Dicke model of 20 + 4 qubits with a diamagnetic term

Qubits with Pauli matrices X, Y, Z form groups of N = 20 and 4, and Σₛ sums over group s. They couple to an untruncated mode through q = a + a† and yₛ = ΣₛXᵢ/√Nₛ. In units of a's quantum,
H = a†a + 0.125Σ₁Zᵢ + 2Σ₂Zᵢ + 0.1q² + 0.4qy₁ + 0.3qy₂.
Enclose the ground energy E over all spin sectors, and ⟨q²⟩.

Bounds are rounded outwards (lower ones down, upper ones up), and product states' energies are rounded up. Gaps come from the printed numbers.

With |A|² = A†A, a†a = |a − a†|²/4 + q²/4 − 1/2, so the commuting coordinates x = (q, y₁, y₂) have the potential xᵀKx/4, with K = [1.4, 0.8, 0.6; 0.8, 0, 0; 0.6, 0, 0]. The qubits' splittings are Δ = 0.25, 4. If each group were an oscillator (Holstein–Primakoff), the squared frequencies would be the eigenvalues of diag(1, 0.25, 4)(K + diag(0, 0.25, 4)), so z³ − 17.4625z² + 21.8875z + 1.25 = 0 and z ≈ −0.0547, 1.42, 16.1. A negative root means that ⟨X⟩ = 0 is unstable at large N, so there is no estimate. A product state with ⟨X⟩ = 0.859, 0.173, and each mode in its best Gaussian state, gives E ≤ −10.9898. Ritz's method on 2480 permutation-symmetric states about ⟨X⟩ = 0 gives E ≤ −11.0304, a gain of C ≈ 0.0406.

From below, subtract |A|²/4 for one operator A on each mode and each qubit, as if the ground state were a Gaussian in x.
For a: A = (a − a†) + 1.15q + 0.69y₁ + 0.12y₂. Its commutator leaves (1.15 − 1)/2 = 0.075.
For a qubit of group 1: A = −icY + 0.7(X − y₁/√20) + (0.14q + 0.1y₁)/√20. Its own X has the weight 0.7 + (0.1 − 0.7)/20 = 0.67, so c = 0.25/0.67 ≈ 0.37313 makes the commutator supply 0.125Z. In the sum over the group, Σ(X − y/√N)² = N − y² and its cross terms cancel, so the group costs 20(c² + 0.7²)/4 ≤ 3.1462.
For a qubit of group 2: A = −icY + 2.02(X − y₂/√4) + (0.23q − 0.04y₁ + 2.01y₂)/√4. Its own X has the weight 2.02 + (2.01 − 2.02)/4 = 2.0175, so c = 4/2.0175 ≈ 1.98265, and the cost is 4(c² + 2.02²)/4 ≤ 8.0114.
Let W's rows be the linear forms in x that end each A. What is left of K is
K + diag(0, 0.7², 2.02²) − WᵀW = [0.005, 0.0017, −0.0003; 0.0017, 0.0023, −0.0024; −0.0003, −0.0024, 0.0259].
That is positive semidefinite, with the nonzero pivots 0.0050, 0.0017, 0.023, so E ≥ 0.075 − 3.1462 − 8.0114 = −11.0826.

With more digits, and with parts of W left out:
restriction | lower bound | gap/C | time
no x in the mode's A (adiabatic) | −11.582 | 14 | 10 ms
W diagonal | −12.257 | 30 | 10 ms
no q in the qubits' A | −11.122 | 2.3 | 10 ms
no y in the mode's A | −11.538 | 13 | 10 ms
no restriction | −11.0682 | 0.93 | 10 ms

Re-optimized squares give H + 0.05q² ≥ −10.8098 and H − 0.05q² ≥ −11.4455. Subtracting E ≤ −11.0304 and dividing shows 4.412 ≤ ⟨q²⟩ ≤ 8.302 in the ground state, where a's vacuum has 1.

With one thing changed, and C taken afresh in each row:
change | product state's ⟨X⟩ | its energy | oscillator estimate | E | gap/C
mode–qubit couplings × 0.25 | 0, 0 | −10.4083920 | −10.4154352 | [−10.4154250, −10.4154238] | 1.7e-4
× 0.5 | 0, 0 | −10.408392 | −10.440282 | [−10.439963, −10.439923] | 0.0013
× 0.75 | 0.349, 0.039 | −10.4136 | unstable | [−10.5135, −10.5090] | 0.047
× 1.5 | 0.977, 0.436 | −14.129 | unstable | [−14.188, −14.161] | 0.84
× 2 | 0.994, 0.684 | −19.702 | unstable | [−19.759, −19.729] | 1.1
each N × 4 | 0.859, 0.173 | −44.234 | unstable | [−44.311, −44.273] | 0.97
each N × 20 | 0.859, 0.173 | −221.537 | unstable | [−221.613, −221.576] | 0.95